Weighted clusters for the SU(4) Heisenberg model on the line graph of the hyperkagome lattice, J = (1, 1, 1)

SU(4) spins, each with four colours, sit on the infinite line graph of the hyperkagome lattice (a site on each of its bonds, with two sites joined if those bonds meet). Its 3D cell has twelve sites (A1 to A12), and A7(0,0,−1) is A7 shifted by (0,0,−1) cells. Each cell's 36 bonds form three symmetry classes:
class 1, J₁ = 1: A1–A2, A1–A4, A2–A4, A3–A6, A3–A8, A5–A9, A5–A11, A6–A8, A7–A10, A7–A12, A9–A11, A10–A12 (making triangles)
class 2, J₂ = 1: A1–A3, A1–A7(0,0,−1), A2–A8, A2–A11, A3–A7, A4–A5, A4–A12(0,0,−1), A5–A12(0,−1,−1), A6–A9(−1,0,0), A6–A10, A8–A11(−1,0,0), A9–A10(0,−1,−1) (making chains)
class 3, J₃ = 1: A1–A8, A1–A12(0,0,−1), A2–A3, A2–A5, A3–A10, A4–A7(0,0,−1), A4–A11, A5–A10(0,−1,−1), A6–A7, A6–A11(−1,0,0), A8–A9(−1,0,0), A9–A12(0,−1,−1) (making chains)
H = Σ J Pᵢⱼ counts each bond once. Pᵢⱼ swaps two sites' colours. Bound the ground-state energy per site, e.

Bounds are rounded outwards (lower ones down, upper ones up), and a tiny safety margin can shift even round values. Gaps and percentages come from the printed numbers.

Let p₁, p₂, p₃ be the means of ⟨P⟩ over each class. Then e = p₁ + p₂ + p₃. The contents of Young diagrams with at most four rows show 2p₁ + 2p₂ + 2p₃ ≥ −3 on a six-arm star (A1, A2, A3, A4, A8, A7(0,0,−1), A12(0,0,−1)). Multiplying by 0.5 gives e ≥ −1.5000.

Any state bounds e from above. These repeat a unit along the given cell vectors, perhaps with commuting or disjoint gates on top, so that interval arithmetic can evaluate them on the infinite lattice.
optimized unit | repeated by | e ≤
twelve unentangled spins | (1,0,0) (0,1,0) (0,0,1) | 10⁻⁶
three 8-site clusters | (1,1,0) (1,0,1) (0,1,1) | −0.9708
three 8-site clusters joined by ten 2-site gates | (1,1,0) (1,0,1) (0,1,1) | −0.9708

For Anderson's cluster bound, spread one cell's total couplings, 12 for p₁, 12 for p₂ and 12 for p₃, over the matching terms in a cluster, to make an operator W. Averaged over its symmetry copies, ⟨W⟩ = 12e in the ground state, so e ≥ λ/12 for its lowest eigenvalue λ. The weights can be tuned, and other terms added with weights that cancel over equivalent places, since neither changes that average. These are five of 38 clusters tried with tuned weights, each the best trade-off of bound and simplicity in its size range, except IV, picked as a weaker contrast:
I, A1 with two of its six neighbours and two further sites: A1, A2, A4, A5, A11
II, A1 with its six neighbours: A1, A2, A4, A8, A12(0,0,−1), A3, A7(0,0,−1)
III, a tetrahedron with four of its ten neighbours: A1, A2, A3, A8, A4, A5, A11, A12(0,0,−1)
IV, a tetrahedron with four of its ten neighbours: A1, A2, A3, A8, A5, A10, A9(−1,0,0), A12(0,0,−1)
V, A1 with its six neighbours and three further sites: A1, A2, A4, A5, A11, A9, A8, A12(0,0,−1), A3, A7(0,0,−1)

The table has certified lower bounds on e, with the number of free weights in brackets. The gap is from a row's best bound to the best trial state's energy, relative to 1.7208, that state's depth below the infinite-temperature energy 0.75.
cluster | sites | bonds by class | equal weights | tuned weights | added pair terms | added three-site terms | gap | seconds
I | 5 | 4+2+2 | −2.4254 | −1.8889 (2) | none free | −1.8889 (3) | 53% | 0.2
II | 7 | 5+4+4 | −2.0613 | −1.5001 (4) | −1.5001 (5) | −1.5001 (10) | 31% | 0.6
III | 8 | 5+5+5 | −2.0069 | −1.5001 (12) | −1.5001 (21) | −1.4808 (61) | 30% | 3
IV | 8 | 2+2+6 | −2.2638 | −2.1195 (1) | none free | none free | 67% | 0.5
V | 10 | 8+6+6 | −1.7948 | −1.4520 (8) | −1.4384 (15) | not run | 27% | 7
On V, tuned weights close 42% of the gap from −1.7948 and added pair terms 1.7%. The 7 sites of II beat the 8 of IV by 0.6194.

Number the sites of V from 1 to 10. Each row's terms share its weight evenly.
for | terms | equal weight | mean in a ground state of that W | tuned weight
p₁ | 1–2, 1–3 | 3 | −0.291 | 6.85
p₁ | 2–3 | 1.5 | 0.024 | 3.44
p₁ | 4–5 | 1.5 | −1.000 | −0.19
p₁ | 4–6, 5–6 | 3 | −0.747 | 2.17
p₁ | 7–9, 8–10 | 3 | −1.000 | −0.27
p₂ | 1–9, 1–10 | 4 | −0.583 | 2.61
p₂ | 2–5, 3–4 | 4 | −0.394 | 5.47
p₂ | 2–7, 3–8 | 4 | −0.769 | 3.92
p₃ | 1–7, 1–8 | 4 | −0.583 | 2.61
p₃ | 2–4, 3–5 | 4 | −0.394 | 5.47
p₃ | 2–9, 3–10 | 4 | −0.769 | 3.92
Equal weights let p₁ be −1.000 on 4–5 but 0.024 on the equivalent 2–3. Tuning gives these two terms the weights −0.19 and 3.4, and both means become −0.386 in a mixture of the tuned W's lowest states. For the Young diagrams [3,3,2,2], [4,2,2,2], [6,2,1,1], [5,2,2,1], [5,3,1,1], W's lowest levels are −17.4298, −17.4198, −16.8941, −16.5589, −16.4900, and no other sector goes below the least of them. With these rounded weights, interval Cholesky factorization proves W ≥ −17.4299, so e ≥ −1.4525. The table's −1.4520 comes from a separate certificate, with the weights tuned to seven decimals.

That optimum still tells apart operators that the lattice makes equivalent. Added terms equalize the set below, the best of up to four tried, using three of the seven further free weights.
added terms | mean beforehand | weight
P on 1–4, 1–5 | 0.543 | −0.11
P on 2–6, 3–6 | 0.341 | −1.32
P on 2–8, 3–7 | 0.533 | 0.72
P on 2–10, 3–9 | 0.533 | 0.71
The eleven earlier weights are now 6.89, 3.14, −0.19, 2.55, −0.39, 3.07, 5.24, 3.69, 3.07, 5.25, 3.68. With this rounding, W ≥ −17.2728, so e ≥ −1.4394, a gain of 0.0131. The table's −1.4384 comes from a separate certificate, with all 15 free weights tuned to seven decimals.

The best lower bound is the table's entry for V with added pair terms, whose certificate isn't printed. So −1.4384 ≤ e ≤ −0.9708, which is 0.9708 to 1.4384 below the unentangled state's 0.
uncertified mean | optimum of cluster V | best trial state | difference × coefficient in e
p₁ | −0.4931 | −0.5856 | −0.0925
p₂ | −0.4726 | −0.2006 | 0.2720
p₃ | −0.4727 | −0.1847 | 0.2880
The last column adds up to 0.4675, which differs from cluster V's gap of 0.4676 owing to rounding.

Retuning cluster II, without added terms, at other values of J₃ gives these bounds, beside its uncertified means:
J₃ | e ≥ | p₁ | p₂ | p₃
0.25 | −1.2855 | −0.66 | −0.58 | −0.20
0.5 | −1.3417 | −0.65 | −0.57 | −0.25
0.75 | −1.4128 | −0.62 | −0.55 | −0.32
1.25 | −1.6640 | −0.39 | −0.40 | −0.70
1.5 | −1.8501 | −0.32 | −0.35 | −0.78
2 | −2.2704 | −0.24 | −0.27 | −0.88
Used as a trial state at another J₃, the original ground state has energy e + (p₃)(J₃ − 1), which can't be below that row's bound. Since e ≤ −0.9708, J₃ = 0.25 gives p₃ ≤ (−1.2855 + 0.9708)/(−0.75) ≤ 0.420.